The spin of four strongly repelling electrons on a pentagonal bipyramid

The seven sites have one orbital each, and the 15 bonds are 1–2–3–4–5–6, 1–5, 1–6, 1–7, 2–6, 2–7, 3–6, 3–7, 4–6, 4–7 and 5–7. The Hamiltonian is H = −t Σ hᵢⱼ + U Σ nᵢ↑nᵢ↓, where hᵢⱼ = Σσ (c†ᵢσ cⱼσ + h.c.) hops along a bond. Here t = −1, so energies are in units of |t|.

This finite Hubbard model holds four electrons, and E(S) is its lowest energy with total spin S. Which spin does the ground state have at large U, and from which U on can that be proved?

Each U that suffices for the proof is rounded up, as are bounds marked ≤. Ratios come from the printed numbers.

The one-electron levels are −2.31662, −1.61803 (twice), 0, 0.61803 (twice) and 4.31662. The fully polarized state fills the lowest four, for an energy of −5.5527 at any U. Let T be the hopping, P project on states with no doubly occupied site, and Q = 1 − P. At U = ∞ only PTP is left.

S | multiplets in P | in Q | lowest of T | lowest of PTP
0 | 70 | 126 | −7.8693 | −5.5388
1 | 105 | 105 | −7.8693 | −5.9977
2 | 35 | 0 | −5.5527 | −5.5527

The triplet wins at U = ∞, and since that state feels no repulsion, its energy E* ≈ −5.9977 is an upper bound at every U. For another spin, let γ be the height of PTP above E*, and κ the depth of T below E*, so that Q(H − E*)Q ≥ U − κ. With B = QTP, the Schur complement shows that this spin lies above E* once U > κ + ‖B(PTP − E*)⁻¹B†‖, and more crudely once U > κ + ‖B‖²/γ. For S = 0 the crude value is about 1.8716 + 24.82/0.4589. Keeping all of QHQ gives the exact U at which the spin passes E*. Each value is rounded up and verified (0.02 s in all), and covers every larger U. S = 2 has no states in Q, and stays above E*.

S | κ | γ | ‖B‖² | U that suffices: crude | with the resolvent | with all of QHQ
0 | 1.8716 | 0.4589 | 24.82 | 56.0 | 17.1 | 12.4

So the ground state is a triplet for every U ≥ 12.4. The crude test asks for 4.5 times that, and the resolvent for 1.38 times. The triplet's own energy is lower at finite U, and an upper bound found at one U holds for all smaller U. Using it in place of E* extends the proof a step at a time.

from U | E(1) ≤ | first other spin to reach it | proved down to U
12.4 | −6.4147 | 0 | 5.38
5.38 | −6.7852 | 0 | 2.99
2.99 | −7.0917 | 0 | 1.81
1.81 | −7.3272 | 0 | 1.14
1.14 | −7.4981 | 0 | 0.73
0.73 | −7.6190 | 0 | 0.47
0.47 | −7.7028 | 0 | 0.31
0.31 | −7.7572 | 0 | 0.21

Together these prove S = 1 for all U ≥ 0.21, where we stop. Uncertified values of E(S) − E*, for the spins that depend on U, are:

U | S = 0 | S = 1
0.5 | −1.606 | −1.695
1 | −1.382 | −1.540
2 | −1.034 | −1.286
5 | −0.460 | −0.825
10 | −0.089 | −0.499
20 | 0.159 | −0.273
50 | 0.332 | −0.115

Other electron numbers N < 7 go the same way.

N | E* | other S | κ | γ | ‖B‖² | U with the resolvent | with all of QHQ
2 | −3.9347 (S = 1) | 0 | 0.6985 | 0.4432 | 17.40 | 11.3 | 6.6
3 | −5.5527 (S = 3/2) | 1/2 | 0.6986 | 0.6898 | 20.37 | 8.12 | 3.87
5 | −5.6799 (S = 1/2) | 3/2 | 2.1894 | 0.4784 | 20.38 | 15.7 | 10.9
5 | the same | 5/2 | −0.7453 | 0.7453 | 0.00 | 0 | 0
6 | −4.3166 (S = 3) | 0 | 6.7888 | 1.1744 | 29.36 | 21.5 | 14.7
6 | the same | 1 | 5.1707 | 0.6882 | 25.56 | 22.6 | 16.1
6 | the same | 2 | 2.9347 | 0.3542 | 18.00 | 21.7 | 17.6